Energy bounds for the spin-½ Heisenberg chain with bonds from the substitution A → AAB, B → BAA

An infinite chain has spins Sₙ of length ½ (ħ = 1). A bond of type A adds Sₙ·Sₙ₊₁ to H, and one of type B adds 0.75 Sₙ·Sₙ₊₁. The letters are those of the infinite word that A → AAB, B → BAA generates. Bound the ground-state energy per site, e.

Bounds are rounded outwards (lower ones down, upper ones up). Gaps come from the printed bounds.

The word begins AABAABBAAAABAABBAABAAAAB. The letter counts transform by [[2, 2], [1, 1]], with leading eigenvalue 3, so A and B have frequencies 2/3 and 1/3. Counting longer words in the substituted ones gives theirs likewise. Share each term equally among the windows of three spins that hold it. H is the sum of the windows' operators, so e is at least the mean of their lowest levels.

bonds | frequency | operator | lowest level
AA | 5/12 | 0.5 S₁·S₂ + 0.5 S₂·S₃ | −0.5
AB | 1/4 | 0.5 S₁·S₂ + 0.375 S₂·S₃ | −(7 + 2√13)/32 ≈ −0.4441
BA | 1/4 | 0.375 S₁·S₂ + 0.5 S₂·S₃ | −(7 + 2√13)/32 ≈ −0.4441
BB | 1/12 | 0.375 S₁·S₂ + 0.375 S₂·S₃ | −0.375

So e ≥ −0.4617.

On five spins equal shares give −0.4443. Shares may depend on the word, if they still add up along the chain. These optimized and rounded ones do better:

bonds | frequency | operator | lowest level
AAAA | 1/12 | 0.15 S₁·S₂ + 0.35 S₂·S₃ + 0.35 S₃·S₄ + 0.15 S₄·S₅ | −0.4676
AAAB | 1/12 | 0.15 S₁·S₂ + 0.35 S₂·S₃ + 0.5 S₃·S₄ + 0.2 S₄·S₅ | −0.5662
AABA | 1/6 | 0.15 S₁·S₂ + 0.25 S₂·S₃ + 0.2 S₃·S₄ + 0.1 S₄·S₅ | −0.3278
AABB | 1/12 | 0.15 S₁·S₂ + 0.3 S₂·S₃ + 0.3 S₃·S₄ + 0.15 S₄·S₅ | −(6 + 3√13)/40 ≈ −0.4204
ABAA | 1/6 | 0.1 S₁·S₂ + 0.15 S₂·S₃ + 0.25 S₃·S₄ + 0.15 S₄·S₅ | −0.3074
ABBA | 1/12 | 0.05 S₁·S₂ + 0.1 S₂·S₃ + 0.1 S₃·S₄ + 0.05 S₄·S₅ | −(2 + √13)/40 ≈ −0.1401
BAAA | 1/12 | 0.2 S₁·S₂ + 0.5 S₂·S₃ + 0.35 S₃·S₄ + 0.15 S₄·S₅ | −0.5662
BAAB | 1/6 | 0.2 S₁·S₂ + 0.5 S₂·S₃ + 0.5 S₃·S₄ + 0.2 S₄·S₅ | −0.6553
BBAA | 1/12 | 0.15 S₁·S₂ + 0.3 S₂·S₃ + 0.3 S₃·S₄ + 0.15 S₄·S₅ | −(6 + 3√13)/40 ≈ −0.4204

So e ≥ −0.4302.

From above, cut the chain into blocks in symmetrized ground states, so that cut bonds average to zero. For example, open blocks have ground energies −0.750 for A, −0.563 for B, −1.616 for AAA, −1.448 for AAB, −1.563 for ABA and −1.385 for ABB. Optimized cuts give e ≤ −0.343 for blocks of up to 2 spins, −0.373 for 4, −0.386 for 6, −0.390 for 8, −0.393 for 10, −0.397 for 12 and −0.398 for 14. With up to six, the main blocks are AABAA (42% of the spins), AABBA (25%) and BAAAA (25%). After 6 substitutions A and B become blocks of 729 and 729 spins that tile the chain with the frequencies of A and B. On them, matrix-product states of bond dimension 16 have energies of at most −297.10 and −297.16, so the mean energy over the mean length gives e ≤ −0.407.

In the optimized lower bounds below, each window may pass to the next any operator on their common spins, which can beat the shares printed above. A gap is the distance to −0.407, as a fraction of |e| ≈ 0.407.

spins | words | equal shares | gap | optimized | gap | time
3 | 4 | −0.4617 | 13% | −0.4617 | 13% | 0.09 s
4 | 6 | −0.495 | 22% | −0.460 | 13% | 0.2 s
5 | 9 | −0.4443 | 9.2% | −0.430 | 5.7% | 0.5 s
6 | 12 | −0.459 | 13% | −0.429 | 5.4% | 1 s
7 | 15 | −0.436 | 7.1% | −0.420 | 3.2% | 2 s
8 | 18 | −0.444 | 9.1% | −0.41901 | 3.0% | 12 s

Hence −0.41901 ≤ e ≤ −0.407. The lower bound comes from the optimized windows of eight spins in this table, by a separate certificate that is not printed.